An electron around a charged core in a spherical shell with a Robin wall: local-energy bounds

In effective atomic units, H = −½∇² − 1/r acts in the 3D continuum region 1 < r < 3, with ∂ψ/∂r = ψ at r = 1 and ψ = 0 at r = 3. Bound E, the second level with ℓ = 0, from both sides. Levels are counted within that sector.

Bounds, including intermediate ones, are rounded outwards (lower ones down, upper ones up). Gaps and shortfalls come from the printed numbers.

Since −1/r ≥ −1, and the second level without it is at least 3.583, E ≥ 2.583.

Put r = 1 + 2x and write the radial function as f(x)/r. On 0 < x < 1,
  Hf = [−(1 + 2x)f″ − 8f]/(8 + 16x).
The boundary conditions are f′(0) = 4f(0) and f(1) = 0. Any such f with one simple node and a bounded local energy e = Hf/f is the second eigenfunction of H − e, with eigenvalue 0, so E lies between the extremes of e. The node is put at x = 2/5. For e to stay finite, f needs f″(1) = 0 and f″(2/5) = 0.

Degree 5 allows:
  f = (1 − x)(2 − 5x)(56 + 420x + 210x² − 425x³) = 112 + 448x − 2240x² − 220x³ + 4025x⁴ − 2125x⁵,
  f′ = 448 − 4480x − 660x² + 16100x³ − 10625x⁴,
  f″ = −4480 − 1320x + 48300x² − 42500x³,
  (8 + 16x)·Hf = 3584 + 6696x − 27740x² − 52340x³ + 52800x⁴ + 17000x⁵,
  e = (448 + 2405x + 3830x² + 850x³)/(112 + 1064x + 2100x² − 10x³ − 1700x⁴).
Expand both polynomials in x^j(1 − x)^(4 − j):
j | numerator | denominator | ratio
0 | 448 | 112 | 4.00
1 | 4197 | 1512 | 2.78
2 | 13733 | 5964 | 2.30
3 | 17517 | 7830 | 2.24
4 | 7533 | 1566 | 4.81
The denominators are positive, so f has no other zero and e is a weighted mean of the ratios. Rows 3 and 4, rounded outwards, prove 2.23 ≤ E ≤ 4.82.

Degree 10 does better:
  f = (1 − x)(2 − 5x)(64 + 480x + 496x² − 632x³ − 587x⁴ + 167x⁵ + 635x⁶ − 414x⁷ + 70x⁸) = 128 + 512x − 2048x² − 2336x³ + 5730x⁴ + 1283x⁵ − 2834x⁶ − 4438x⁷ + 6213x⁸ − 2560x⁹ + 350x¹⁰,
  f′ = 512 − 4096x − 7008x² + 22920x³ + 6415x⁴ − 17004x⁵ − 31066x⁶ + 49704x⁷ − 23040x⁸ + 3500x⁹,
  f″ = −4096 − 14016x + 68760x² + 25660x³ − 85020x⁴ − 186396x⁵ + 347928x⁶ − 184320x⁷ + 31500x⁸,
  (8 + 16x)·Hf = 3072 + 18112x − 24344x² − 144492x³ − 12140x⁴ + 346172x⁵ + 47536x⁶ − 476032x⁷ + 287436x⁸ − 42520x⁹ − 2800x¹⁰,
  e = (384 + 3608x + 8625x² + 3106x³ − 12209x⁴ − 7225x⁵ + 11177x⁶ − 2322x⁷ − 140x⁸)/(128 + 1216x + 2912x² + 720x³ − 3702x⁴ − 2014x⁵ + 1938x⁶ + 1712x⁷ − 1516x⁸ + 280x⁹).
Expand both polynomials in x^j(1 − x)^(9 − j):
j | numerator | denominator | ratio
0 | 384 | 128 | 3.0000
1 | 7064 | 2368 | 2.9831
2 | 51313 | 17248 | 2.9750
3 | 196761 | 65904 | 2.9856
4 | 437984 | 145994 | 3.0000
5 | 581139 | 193444 | 3.0042
6 | 458486 | 152030 | 3.0158
7 | 208332 | 69030 | 3.0180
8 | 50133 | 16740 | 2.9948
9 | 5004 | 1674 | 2.9892
Rows 2 and 7 prove 2.9750 ≤ E ≤ 3.0180. Subdivision sharpens that to 2.9841 ≤ E ≤ 3.0091, with e least near x = 0.13.

The next level in the sector is Δ ≈ 5.05 higher. Polynomials that share a numerical solution's node, near x = 0.3993, are fitted to flatten e about its energy. Checked exactly, they give:
degree | lower | upper | gap/Δ | seconds
7 | 2.92 | 3.06 | 0.028 | 0.01
9 | 2.9959 | 3.0006 | 9.3e-4 | 0.02
11 | 2.998360 | 2.998436 | 1.5e-5 | 0.02
13 | 2.9983991 | 2.9984004 | 2.6e-7 | 0.04

At E ≈ 2.998 the eigenfunction's series begins 1 + 4x − 16.0x² − 18.7x³ + 45.3x⁴ + 13.8x⁵, and f/128 begins 1 + 4x − 16x² − 18.3x³ + 44.8x⁴ + 10.0x⁵. The printed f of degree 10 has ⟨r⟩ ≈ 1.913, against 1.915 for the eigenfunction (both uncertified). Its bounds are 0.0050 Δ apart, while its mean energy is only 3.4e-6 Δ below E (from unrounded values). With the node held at 2/5, the fit of degree 13 gives only 2.983 ≤ E ≤ 3.010, a gap of 0.0053 Δ. The comparison bound falls short of the best upper bound by 0.082 Δ (potential's minimum).

Local-energy bounds on the same level as the outer wall moves:
outer wall's r | lower | upper
2.4 | 6.2560 | 6.2561
2.8 | 3.7414 | 3.7415
3 | 2.9983 | 2.9984
3.6 | 1.6880 | 1.6881